Bounds on the spin states of a ligand-bridged pair of spin-1/2 ions, with a hole

The cluster has three orbitals and three electrons, with model parameters in eV:
- ions A and B: orbital d₁ at ε = 0; U = 4
- ligand L: orbital p at ε = −4; U = 4
Each atom has Σ εᵢnᵢ + U Σ nᵢ↑nᵢ↓. The hopping −t Σσ (c†ᵢσ cⱼσ + h.c.) has t = 1 for A(d₁)–L(p) and B(d₁)–L(p).

E(S) is this finite model's lowest energy with total spin S, measured from −4 eV, the rounded minimum without hopping. Which spin is lowest, and how much of the Hilbert space does a proof need?

Bounds are rounded outwards (lower ones down, upper ones up, after a tiny safety margin that can shift even round values). Unless stated otherwise, differences and percentages come from the printed numbers, and those marked ≤ are rounded up.

Write n(s) for an atom with n electrons and spin s. The atomic multiplets used below are
- A and B: 0(0) at 0; 1(1/2) at 0; 2(0) at 4
- L: 0(0) at 0; 1(1/2) at −4; 2(0) at −4

Sort the states of spin S into classes by the multiplet on each atom, merging classes that differ by a symmetry of the bond pattern. If a state's parts have lengths xₖ, then ⟨H⟩ ≥ Σ fₖxₖ² − 2Σ τₖₗxₖxₗ, where fₖ is class k's atomic energy and τₖₗ, for l < k, is the norm of the hopping between two classes. So this comparison matrix's lowest eigenvalue bounds E(S) from below. The matrix has four classes for S = 1/2 and one class for S = 3/2.

class | A L B | f | τ to earlier rows, S = 1/2 | τ to earlier rows, S = 3/2 | x² at the bound, S = 1/2 | true weight
1 | 1(1/2) 1(1/2) 1(1/2) | 0 | – | – | 0.500 | 0.500
2 | 1(1/2) 2(0) 0(0) | 0 | 1.73 to 1 | no such state | 0.463 | 0.463
3 | 2(0) 1(1/2) 0(0) | 4 | 1.00 to 2 | no such state | 0.019 | 0.019
4 | 2(0) 0(0) 1(1/2) | 8 | 1.73 to 1, 1.00 to 3 | no such state | 0.018 | 0.018

With their entries unrounded, the matrices' lowest eigenvalues are at least −2.0001 and −0.0001. Next, keep all states below a cut in f. Alone they give an upper bound. Keeping their coupling to the rest, whose own block is replaced by floors from its comparison matrix, gives a lower bound. For S = 1/2 the cuts keep 4 and 6 of 8 states. The last row is a verified diagonalization, and the others took 0.03 s in all.

method | E(1/2) | E(3/2)
classes by charge alone | ≥ −2.001 | ≥ −0.001
classes by multiplet | ≥ −2.001 | ≥ −0.001
cut at 1 eV | [−2.001, −1.732] | [−0.001, 0.001]
cut at 6 eV | [−2.001, −1.820] | [−0.001, 0.001]
all states | [−2.0001, −1.9999] | [−0.0001, 0.0001]

For S = 1/2 the multiplet bound is tight to 10⁻⁶ eV before rounding. The ground state is a doublet, and the quartet is 1999.8 to 2000.2 meV higher. Given its upper bound, the rows down to classes by charge alone already exclude the other spin shown.

With every hopping scaled, the bound by multiplet and a numerical eigenvector give these brackets.

factor | E(1/2) | E(3/2) | width/|E(1/2)|
0.25 | [−0.45190, −0.45189] | [−0.00001, 0.00001] | ≤0.01%
0.5 | [−0.93877, −0.93876] | [−0.00001, 0.00001] | ≤0.01%
1.5 | [−3.15104, −3.15103] | [−0.00001, 0.00001] | ≤0.01%
2 | [−4.36592, −4.36591] | [−0.00001, 0.00001] | ≤0.01%